Weighted clusters for the SU(3) Heisenberg model on the frustrated bilayer J₁–J₂ square lattice, J = (1, 1, 1, 1, 1)

SU(3) spins, each with three colours, sit on the infinite frustrated bilayer J₁–J₂ square lattice. Its 2D cell has two sites (A1, A2), and A1(1,0) is A1 shifted by (1,0) cells. Each cell's 17 bonds form five symmetry classes:
class 1, J₁ = 1: A1–A1(1,0), A1–A1(0,1), A2–A2(1,0), A2–A2(0,1) (in a layer, making separate nets)
class 2, J₂ = 1: A1–A1(1,1), A1–A1(1,−1), A2–A2(1,1), A2–A2(1,−1) (in a layer, making separate nets)
class 3, J₃ = 1: A1–A2 (rungs, making dimers)
class 4, J₄ = 1: A1–A2(1,0), A1–A2(−1,0), A1–A2(0,1), A1–A2(0,−1) (diagonals between the layers, making separate nets)
class 5, J₅ = 1: A1–A2(1,1), A1–A2(1,−1), A1–A2(−1,1), A1–A2(−1,−1) (diagonals between the layers, making separate nets)
H = Σ J Pᵢⱼ counts each bond once. Pᵢⱼ swaps two sites' colours. Bound the ground-state energy per site, e.

Bounds are rounded outwards (lower ones down, upper ones up), and a tiny safety margin can shift even round values. Gaps and percentages come from the printed numbers.

Let p₁, p₂, p₃, p₄, p₅ be the means of ⟨P⟩ over each class. Then e = 2p₁ + 2p₂ + 0.5 p₃ + 2p₄ + 2p₅. The contents of Young diagrams with at most three rows show 4p₂ + 4p₅ ≥ −2 on an eight-arm star, 4p₁ + 4p₂ + 4p₄ + 4p₅ ≥ −2 on a 16-arm star and 8p₁ + 4p₂ + 4p₃ + 8p₄ + 4p₅ ≥ 0 on an 8-site simplex (A1, A2, A1(1,0), A1(0,−1), A2(1,0), A2(0,−1), A1(1,−1), A2(1,−1)). Multiplying by 0.125, 0.25 and 0.125 and summing gives e ≥ −0.7500.

Any state bounds e from above. These repeat a unit along the given cell vectors, perhaps with commuting or disjoint gates on top, so that interval arithmetic can evaluate them on the infinite lattice.
optimized unit | repeated by | e ≤
eight unentangled spins | (2,0) (0,2) | 1.3 + 10⁻⁶
one 10-site and one 6-site cluster | (2,2) (2,−2) | 1.0313
one 10-site and one 6-site cluster joined by five 3-site gates | (2,2) (2,−2) | 0.9339

For Anderson's cluster bound, spread one cell's total couplings, 4 for p₁, 4 for p₂, 1 for p₃, 4 for p₄ and 4 for p₅, over the matching terms in a cluster, to make an operator W. Averaged over its symmetry copies, ⟨W⟩ = 2e in the ground state, so e ≥ λ/2 for its lowest eigenvalue λ. The weights can be tuned, and other terms added with weights that cancel over equivalent places, since neither changes that average. These are five of 38 clusters tried with tuned weights, each the best trade-off of bound and simplicity in its size range, except IV, picked as a weaker contrast:
I, a 5-site simplex with one of its 27 neighbours: A1, A2, A2(1,0), A2(0,−1), A2(1,−1), A2(−1,1)
II, an 8-site simplex: A1, A2, A1(1,0), A1(0,−1), A2(1,0), A2(0,−1), A1(1,−1), A2(1,−1)
III, a 6-site simplex with three of its 24 neighbours: A1, A2, A1(1,0), A1(0,−1), A2(1,0), A2(0,−1), A1(1,−1), A2(1,−1), A1(−1,0)
IV, A1 with eight of its 17 neighbours: A1, A1(1,0), A1(−1,0), A1(0,1), A1(0,−1), A2(1,0), A2(−1,0), A2(0,1), A2(0,−1)
V, a 6-site simplex with five of its 24 neighbours: A1, A2, A1(1,0), A1(0,−1), A2(1,0), A2(0,−1), A1(1,−1), A2(1,−1), A1(−1,0), A1(0,1), A2(−1,0)

The table has certified lower bounds on e, with the number of free weights in brackets. The gap is from a row's best bound to the best trial state's energy, relative to 1.8994, that state's depth below the infinite-temperature energy 17/6.
cluster | sites | bonds by class | equal weights | tuned weights | added pair terms | added three-site terms | gap | seconds
I | 6 | 4+3+1+2+2 | −2.8784 | −2.5279 (4) | none free | −2.5256 (7) | 182% | 0.3
II | 8 | 8+4+4+8+4 | −1.2501 | none free | none free | none free | 115% | 0.1
III | 9 | 9+5+4+9+5 | −1.3334 | −1.0243 (27) | none free | −0.8656 (90) | 95% | 2
IV | 9 | 4+8+4+4+8 | −1.5001 | −1.5001 (1) | −1.5001 (2) | −1.5001 (7) | 128% | 0.6
V | 11 | 11+8+5+11+8 | −0.8993 | −0.6744 (38) | −0.6646 (46) | not run | 84% | 14
On V, tuned weights close 12% of the gap from −0.8993 and added pair terms 0.53%. The 8 sites of II beat the 9 of IV by 0.25.

Number the sites of II from 1 to 8. Equal weights put 0.5 for p₁ on 1–3, 1–4, 2–5, 2–6, 3–7, 4–7, 5–8, 6–8; 1 for p₂ on 1–7, 2–8, 3–4, 5–6; 0.25 for p₃ on 1–2, 3–5, 4–6, 7–8; 0.5 for p₄ on 1–5, 1–6, 2–3, 2–4, 3–8, 4–8, 5–7, 6–7; 1 for p₅ on 1–8, 2–7, 3–6, 4–5. For the Young diagrams [3,3,2], [4,2,2], [4,3,1], [4,4], [5,2,1], W's lowest levels are −2.5000, −2.0000, −1.0000, 1.0000, 1.5000, and no other sector goes below the least of them. Interval Cholesky factorization proves W ≥ −2.5001, so e ≥ −1.2501.

The best lower bound is the table's entry for V with added pair terms, whose certificate isn't printed. So −0.6646 ≤ e ≤ 0.9339, which is 0.3661 to 1.9646 below the unentangled state's 1.3.
uncertified mean | optimum of cluster V | best trial state | difference × coefficient in e
p₁ | −0.0176 | 0.0700 | 0.1752
p₂ | −0.2505 | 0.0348 | 0.5706
p₃ | 0.8152 | 0.9132 | 0.0490
p₄ | −0.0176 | 0.0972 | 0.2296
p₅ | −0.2505 | 0.0367 | 0.5744
The last column adds up to 1.5988, which differs from cluster V's gap of 1.5985 owing to rounding.

Retuning cluster III, without added terms, at other values of J₄ gives these bounds, beside some of its uncertified means:
J₄ | e ≥ | p₄
0.25 | −1.3850 | 0.37
0.5 | −1.2144 | 0.30
0.75 | −1.0934 | 0.18
1.25 | −1.0106 | −0.05
1.5 | −1.0825 | −0.19
2 | −1.3177 | −0.28